N-representability conditions along a potential curve: starting from 4 electrons in 5 orbitals of TiB⁺ at 2.85 Å

We compare three geometries.
A. TiB⁺, with its nuclei 2.85 Å apart along z.
B. TiB⁺, with its nuclei 4.15 Å apart along z.
C. TiB⁺, with its nuclei 5.10 Å apart along z.

We keep 4 electrons in 5 localized ROHF/def2-TZVP orbitals of the triplet, and freeze the other 22. Filled in the mean field: 1 = dyz(Ti). Half filled: 2 = dxz(Ti), 3 = pz(B). Empty: 4 = s(Ti), 5 = dx²−y²(Ti).

H = Σ h_pq E_pq + ½ Σ (pq|rs)(E_pq E_rs − δ_qr E_ps), where E_pq = a_p†a_q + b_p†b_q, and a and b annihilate up and down electrons. Our bounds are for this finite model, defined by these rounded integrals, with h_pq = h_qp, (pq|rs) = (qp|rs) = (rs|pq) and all others zero. All energies are in millihartree. H leaves out the nuclear repulsion and the frozen electrons' energy, which change with the geometry, so only the gaps can be compared between geometries. Each integral is given at A/B/C.
h11 = −1705/−1696/−1679, h22 = −1746/−1725/−1707, h33 = −1117/−858/−740, h44 = −1196/−1192/−1185, h55 = −1760/−1736/−1717, h34 = 73/73/37, h35 = −17/−9/−4, h45 = −25/−9/−6
(11|11) = 549/578/580, (11|22) = 530/550/551, (11|33) = 205/138/108, (11|44) = 299/304/307, (11|55) = 541/554/555, (22|22) = 598/612/614, (22|33) = 203/138/108, (22|44) = 304/307/310, (22|55) = 572/581/582, (33|33) = 445/430/440, (33|44) = 192/143/109, (33|55) = 194/135/106, (44|44) = 246/245/248, (44|55) = 309/309/311, (55|55) = 631/631/632
(12|12) = 21/22/22, (13|13) = 4/1/0, (14|14) = 10/11/11, (15|15) = 24/26/26, (23|23) = 3/0/0, (24|24) = 9/10/10, (25|25) = 20/20/20, (34|34) = 19/12/3, (35|35) = 1/0/0, (45|45) = 11/10/10
(11|34) = −26/−25/−13, (11|35) = 6/3/1, (11|45) = 4/−1/−2, (22|34) = −27/−26/−13, (22|35) = 6/3/1, (22|45) = 16/9/7, (33|34) = 56/47/27, (33|35) = −4/−3/−2, (33|45) = −2/−2/−1, (44|34) = −11/−15/−9, (44|35) = 2/1/1, (44|45) = 3/2/1, (55|34) = −30/−25/−13, (55|35) = 6/3/1, (55|45) = 14/8/7
(13|14) = −3/−2/−1, (13|15) = 3/1/0, (14|15) = −4/−5/−5, (23|24) = −3/−2/−1, (23|25) = −2/−1/0, (24|25) = 3/4/4, (34|35) = −2/−1/0, (34|45) = −2/0/0, (35|45) = −2/−1/0

We want one set of conditions that bounds the energy E of the lowest triplet well at all three geometries. Which are needed where? The variational 2-RDM (two-electron reduced density matrix) lower bound, or bootstrap, is a semidefinite program. Its unknowns are the one- and two-body moments (expectation values), and it minimizes ⟨H⟩ under conditions that the true state meets. The moments that it finds, the minimizer, need not be those of any state. They can be taken real, and averaged over spin rotations and the changes of orbitals' signs that leave H unchanged. For an open shell, averaging over rotations makes the program smaller but the bound weaker. We start with the sum rules ⟨N⟩ = 4, ⟨E_pq N⟩ = 4⟨E_pq⟩ and ⟨S²⟩ = 2, and with ⟨O†O⟩ ≥ 0 for every O that removes two electrons (the P condition), adds two (Q) or moves one (G). At each step we try further conditions, going on to larger ones, up to a limit, if none gains much. We shortlist them by their results, and from that list keep the cheapest that lowers the largest gap at least three quarters as much as the best.

For orbital 1, say, α1 = a1†a1, β1 = b1†b1, α1′ = 1 − α1, n1 = E11, q1 = n1 − 1, S1 is its spin, and s1 and d1 project on single and double occupation. Numbers are computed in floating point unless they are called proved. Proved bounds are rounded outwards. Unproved energies and gains can be off by 1 in their last digit, as we round them so that they add up. Working uses the printed numbers, an expectation value given without working uses the unrounded moments, and a 0 may be a small number rounded.

The upper bounds come from trial states. Their main configurations are given as the number of electrons in each orbital, with their weights rounded down.
At A, the lowest triplet eigenvector is at −4146.831, with 11101 99.4%, 11011 0.28%, 11110 0.16%, 11200 0.13%.
At B, the lowest triplet eigenvector is at −3986.950, with 11101 99.8%, 11011 0.06%, 11110 0.03%, 11200 0.02%.
At C, the lowest triplet eigenvector is at −3901.106, with 11101 99.9%, 11011 0.02%, 11110 0.02%.

Step 1. P, Q and G leave gaps of 10.116, 7.692 and 4.813.

We look at A. We show a few of the moments, rounded, in units of 10⁻⁴. We mostly pick ones that differ a lot from the trial state's, or that a test below depends on.
moment | meaning | trial state | minimizer
n4 | electrons in s(Ti) | 46 | 2592
q3 | excess electrons in pz(B) | −16 | 1008
q3n4 | excess electrons in pz(B) times electrons in s(Ti) | −29 | −993
S2·S3 | spin correlation of dxz(Ti) and pz(B) | −4000 | −1425
S3·S4 | spin correlation of pz(B) and s(Ti) | −5 | −1163
E43 | an electron from pz(B) to s(Ti) | 550 | −2061
E53 | an electron from pz(B) to dx²−y²(Ti) | 398 | 318
Against the trial state, the minimizer changes the terms of H that move no electrons by +21.21. Among the others, it saves most on moving an electron from pz(B) to s(Ti) (−26.85).

To find the numbered tests, we scan thousands of simple inequalities at the minimizer, and pick a few that it breaks, favouring short ones with a large estimated gain. For contrast, we sometimes add one that it meets.

(1) X = α3 + β3 + α4 − 1 takes integer values, so X(X − 1) ≥ 0.
⟨½X(X − 1)⟩ = ⟨1 − α3 − β3 − α4 + α3β3 + α3α4 + β3α4⟩ = 10000 − 5504 − 5504 − 1296 + 1053 + 12 + 787 = −452, which is impossible. The trial state gives 14.4.

(2) X = q3 + n4, the electrons in pz(B) and s(Ti) less 1, takes integer values, so X² ≥ X.
⟨X⟩ = ⟨q3 + n4⟩ = 1008 + 2592 = 3600
⟨X²⟩ = ⟨1 + n4 − s3 + 2 d4 + 2 q3n4⟩ = 10000 + 2592 − 8902 + 2(149) + 2(−993) = 2002
⟨½X(X − 1)⟩ = ½(2002) − ½(3600) = −799, which is impossible. The trial state gives 0.1.

We look at B.
moment | meaning | trial state | minimizer
n4 | electrons in s(Ti) | 11 | 3744
q3 | excess electrons in pz(B) | −4 | 67
q3n4 | excess electrons in pz(B) times electrons in s(Ti) | −7 | −1181
S3·S4 | spin correlation of pz(B) and s(Ti) | −2 | −1897
E43 | an electron from pz(B) to s(Ti) | 256 | −2084
Against the trial state, the minimizer changes the terms of H that move no electrons by +14.49. Among the others, it saves most on moving an electron from pz(B) to s(Ti) (−21.04).

(3) W = 3 S2·S3 − 5 S1·S2 vanishes unless dxz(Ti) has an unpaired electron. If only orbital 3 has one too, W ≥ −9/4, and if only 1 has, W ≥ −5/4. If both have, W is −½ in the quartet and −3 or 4 in the doublets. So W ≥ −3 s2.
⟨3 s2 + 3 S2·S3 − 5 S1·S2⟩ = 3(7148) + 3(−3816) − 5(1680) = 1596, so it holds. The trial state gives 4839.

(4) X = 2 q3 + n4 takes integer values, so X² ≥ X.
⟨X⟩ = ⟨2 q3 + n4⟩ = 2(67) + 3744 = 3878
⟨X²⟩ = ⟨4 + n4 − 4 s3 + 2 d4 + 4 q3n4⟩ = 40000 + 3744 − 4(9265) + 2(38) + 4(−1181) = 2036
⟨½X(X − 1)⟩ = ½(2036) − ½(3878) = −921, which is impossible. The trial state gives 8.7.

We look at C.
moment | meaning | trial state | minimizer
n4 | electrons in s(Ti) | 5 | 3696
q1n4 | excess electrons in dyz(Ti) times electrons in s(Ti) | 0 | −631
q3n4 | excess electrons in pz(B) times electrons in s(Ti) | −3 | −1169
S2·S3 | spin correlation of dxz(Ti) and pz(B) | −4161 | −1285
E43 | an electron from pz(B) to s(Ti) | 156 | −851
Against the trial state, the minimizer changes the terms of H that move no electrons by +0.13. Among the others, it saves most on moving an electron from pz(B) to s(Ti) (−4.74).

Erdahl's T1 condition is ⟨O†O + OO†⟩ ≥ 0 for any sum O of products of three annihilators. The three-body terms cancel.
(5) This tests the amplitude for moving a pair from dyz(Ti) to pz(B) with the T1 operators u = a3b3a4 and v = a1b1a4, writing (u,v) for ⟨u†v + vu†⟩.
(u,u) = ⟨α3β3α4 + α3′β3′α4′⟩ = ⟨1 − α3 − β3 − α4 + α3β3 + α3α4 + β3α4⟩ = 10000 − 4818 − 4818 − 1848 + 65 + 79 + 1184 = −156, which is already impossible
(v,v) = ⟨α1β1α4 + α1′β1′α4′⟩ = ⟨1 − α1 − β1 − α4 + α1β1 + α1α4 + β1α4⟩ = 10000 − 4893 − 4893 − 1848 + 2 + 999 + 533 = −100, which is already impossible
(u,v) = ⟨a3†b3†b1a1⟩ = −7
For O = 8u + v, (O,O) = 64(−156) + (−100) + 16(−7) = −10196, which is impossible. The trial state gives 86.

T2 is like T1, but for products of a creator followed by two annihilators. T2′ extends T2 by letting each of its two squares add its own single annihilators, on any of the same orbitals, to O. Braces limit O to some orbitals. Three sets in braces give the orbitals for each of O's three factors. Doublet or quartet limits O to that spin. We can ask that a few orbitals have a positive reduced density matrix, with only the electron numbers and spins that the other orbitals can complete. Its higher moments are new unknowns, shared with any other condition on those orbitals.
A condition's cost is its number of Lagrange multipliers: one for an equation or inequality, and r(r + 1)/2 for each spin block with r rows, which makes 1000 for P, Q and G. Its gain is the rise in the bound when we add it and solve again.
To search for good orbitals for a type of condition, we estimate the gains of many choices at one geometry, solve with up to three of the most promising, and list the best at that geometry. Other candidates may just take the orbitals of a numbered test. In all we solve with 22 conditions, and list 14.
condition | cost | gain at A | gain at B | gain at C | largest gap
(2) alone | 1 | 6.826 | 6.665 | 4.732 | 3.290
(4) alone | 1 | 1.721 | 6.359 | 4.663 | 8.395
T1 on {3,4} | 3 | 6.797 | 4.223 | 2.038 | 3.469
(2) for every choice of orbitals | 10 | 7.030 | 6.677 | 4.742 | 3.086
density matrix of {3,4} | 14 | 7.176 | 6.727 | 4.739 | 2.940
(1) for every choice of orbitals | 20 | 6.075 | 4.061 | 2.021 | 4.041
(4) for every choice of orbitals | 20 | 1.998 | 6.453 | 4.669 | 8.118
quartet T1 | 55 | 0.000 | 0.000 | 0.017 | 10.116
T1 on {1,3}{1,3}{3,4,5} | 58 | 7.364 | 4.229 | 2.079 | 3.463
(3) for every choice of orbitals | 60 | 0.035 | 0.000 | 0.000 | 10.081
(5) for every choice of orbitals | 60 | 6.032 | 3.932 | 1.989 | 4.084
density matrix of {1,3,4} | 76 | 7.605 | 6.886 | 4.770 | 2.511
quartet T2 on {1,3,4,5}†{1,4}{3,4} | 78 | 0.434 | 0.000 | 0.032 | 9.682
T2′ on {3,4} | 81 | 0.258 | 0.168 | 0.033 | 9.858
We keep (2) alone, and the gaps become 3.290, 1.027 and 0.081.

Step 2. The largest gap is at A.
moment | meaning | trial state | minimizer
s5 | dx²−y²(Ti) singly occupied | 9969 | 9796
S1·S3 | spin correlation of dyz(Ti) and pz(B) | −3863 | −1608
S3·S5 | spin correlation of pz(B) and dx²−y²(Ti) | −4548 | −7032
E43 | an electron from pz(B) to s(Ti) | 550 | 39
E53 | an electron from pz(B) to dx²−y²(Ti) | 398 | 290

(6) This tests the spins and occupations of dyz(Ti), pz(B) and dx²−y²(Ti) with the T1 operators u = b1a3a5, v = a1a3b5 and w = a1a5b5.
(u,u) = ⟨β1α3α5 + β1′α3′α5′⟩ = ⟨1 − β1 − α3 − α5 + β1α3 + β1α5 + α3α5⟩ = −113, which is already impossible
(v,v) = ⟨α1α3β5 + α1′α3′β5′⟩ = ⟨1 − α1 − α3 − β5 + α1α3 + α1β5 + α3β5⟩ = 3503
(w,w) = ⟨α1α5β5 + α1′α5′β5′⟩ = ⟨1 − α1 − α5 − β5 + α1α5 + α1β5 + α5β5⟩ = 33
(u,v) = ⟨−a1†b5†b1a5⟩ = 1569
(u,w) = ⟨a1†b5†b1a3⟩ = −127
(v,w) = ⟨−a5†a3 + a5†a3α1 + a5†a3β5⟩ = 170
For O = 4u − 2v + w, (O,O) = 16(−113) + 4(3503) + 33 − 16(1569) + 8(−127) − 4(170) = −14563, which is impossible. The trial state gives 4077. Mixing in 14563/18640 ≈ 78% of the trial state would repair it, so alone it can close at most that much of the gap.

(7) W = 3 S3·S5 − 5 S1·S5 vanishes unless dx²−y²(Ti) has an unpaired electron. If only orbital 3 has one too, W ≥ −9/4, and if only 1 has, W ≥ −5/4. If both have, W is −½ in the quartet and −3 or 4 in the doublets. So W ≥ −3 s5.
⟨3 s5 + 3 S3·S5 − 5 S1·S5⟩ = 3(9796) + 3(−7032) − 5(2353) = −3473, which is impossible. The trial state gives 3891. So alone it can close at most 3473/7364 ≈ 47% of the gap.

We solve with 14 conditions, and list 7.
condition | cost | gain at A | gain at B | gain at C | largest gap
(7) alone | 1 | 0.337 | 0.008 | 0.000 | 2.953
(6) alone | 1 | 0.777 | 0.218 | 0.001 | 2.513
quartet T1 on {2,3,4,5} | 10 | 0.006 | 0.194 | 0.000 | 3.284
T2 on {1}†{2,3}{2,5} | 34 | 1.306 | 0.659 | 0.012 | 1.984
T1 on {1,3,5} | 37 | 1.593 | 0.399 | 0.005 | 1.697
T1 on {5}{1,2,3}{1,2,5} | 72 | 1.996 | 0.562 | 0.008 | 1.294
density matrix of {1,3,5} | 76 | 2.051 | 0.449 | 0.009 | 1.239
We keep T1 on {1,3,5}, and the gaps become 1.697, 0.628 and 0.076.

Step 3. The largest gap is at A.
moment | meaning | trial state | minimizer
q2q5 | excess electrons in dxz(Ti) times excess electrons in dx²−y²(Ti) | 0 | −196
S2·S3 | spin correlation of dxz(Ti) and pz(B) | −4000 | −1480
S3·S5 | spin correlation of pz(B) and dx²−y²(Ti) | −4548 | −6055
E43 | an electron from pz(B) to s(Ti) | 550 | 60
E23E52 | electrons from pz(B) to dxz(Ti) and from dxz(Ti) to dx²−y²(Ti) | −420 | 793

(8) This tests the spins and occupations of dxz(Ti), pz(B) and dx²−y²(Ti) with the T1 operators u = b2a3a5, v = a2a3b5 and w = a2a5b5.
(u,u) = ⟨β2α3α5 + β2′α3′α5′⟩ = ⟨1 − β2 − α3 − α5 + β2α3 + β2α5 + α3α5⟩ = 147
(v,v) = ⟨α2α3β5 + α2′α3′β5′⟩ = ⟨1 − α2 − α3 − β5 + α2α3 + α2β5 + α3β5⟩ = 3198
(w,w) = ⟨α2α5β5 + α2′α5′β5′⟩ = ⟨1 − α2 − α5 − β5 + α2α5 + α2β5 + α5β5⟩ = 35
(u,v) = ⟨−a2†b5†b2a5⟩ = 1535
(u,w) = ⟨a2†b5†b2a3⟩ = 235
(v,w) = ⟨−a5†a3 + a5†a3α2 + a5†a3β5⟩ = −314
For O = 2u − v − w, (O,O) = 4(147) + 3198 + 35 − 4(1535) − 4(235) + 2(−314) = −3887, which is impossible. The trial state gives 1330.

(9) X = −q2 − q5, or 2 less the electrons in dxz(Ti) and dx²−y²(Ti), takes integer values, so X² ≥ X.
⟨X⟩ = ⟨−q2 − q5⟩ = −(−230) − (−266) = 496
⟨X²⟩ = ⟨2 − s2 − s5 + 2 q2q5⟩ = 20000 − 9684 − 9733 + 2(−196) = 191
⟨½X(X − 1)⟩ = ½(191) − ½(496) = −152.5, which is impossible. The trial state gives 0.1.

We solve with 13 conditions, and list 6.
condition | cost | gain at A | gain at B | gain at C | largest gap
(8) with any coefficients | 6 | 0.378 | 0.159 | 0.004 | 1.319
(9) for every choice of orbitals | 10 | 0.204 | 0.024 | 0.014 | 1.493
T1 on {2,3,5} | 37 | 0.544 | 0.186 | 0.004 | 1.153
T2 on {3,5}†{2}{3,5} | 46 | 0.390 | 0.164 | 0.004 | 1.307
T1 on {2,3}{2,3}{3,4,5} | 58 | 0.936 | 0.328 | 0.015 | 0.761
quartet T2 on {1,4,5}†{4,5}{1,3,5} | 120 | 0.077 | 0.002 | 0.000 | 1.620
We keep T1 on {2,3}{2,3}{3,4,5}, and the gaps become 0.761, 0.300 and 0.061.

The non-parallelity error, the largest gap less the smallest, has gone from 5.303 to 0.700. For comparison, P, Q and G would leave 1.000, 2.773 and 2.390 with all of T1 at a cost of 875, or 3.366, 3.098 and 2.531 with all of T2′ at a cost of 10455.

For the member of the multiplet with Sz = S, which S₊ annihilates, instead of the average over rotations, P, Q and G alone would cost 2795 and leave an energy gap of 1.910 at A, 3.497 at B and 2.996 at C.

For the conditions that we kept, the Lagrange multipliers write H as a constant plus terms with nonnegative expectation values (a sum-of-squares certificate, too long to print). Rounding them and the trial states, checking in exact arithmetic and rounding the result outwards proves −4147.592 ≤ E(A) ≤ −4146.830, −3987.251 ≤ E(B) ≤ −3986.950 and −3901.167 ≤ E(C) ≤ −3901.105.
Evaluating the certificate in the trial state shows where the remaining gap at A is, rounded so as to add up: 0.126 in P, 0.402 in G, 0.002 in (2), 0.038 in T1 on {1,3,5} and 0.193 in T1 on {2,3}{2,3}{3,4,5}. The other condition has under 0.001.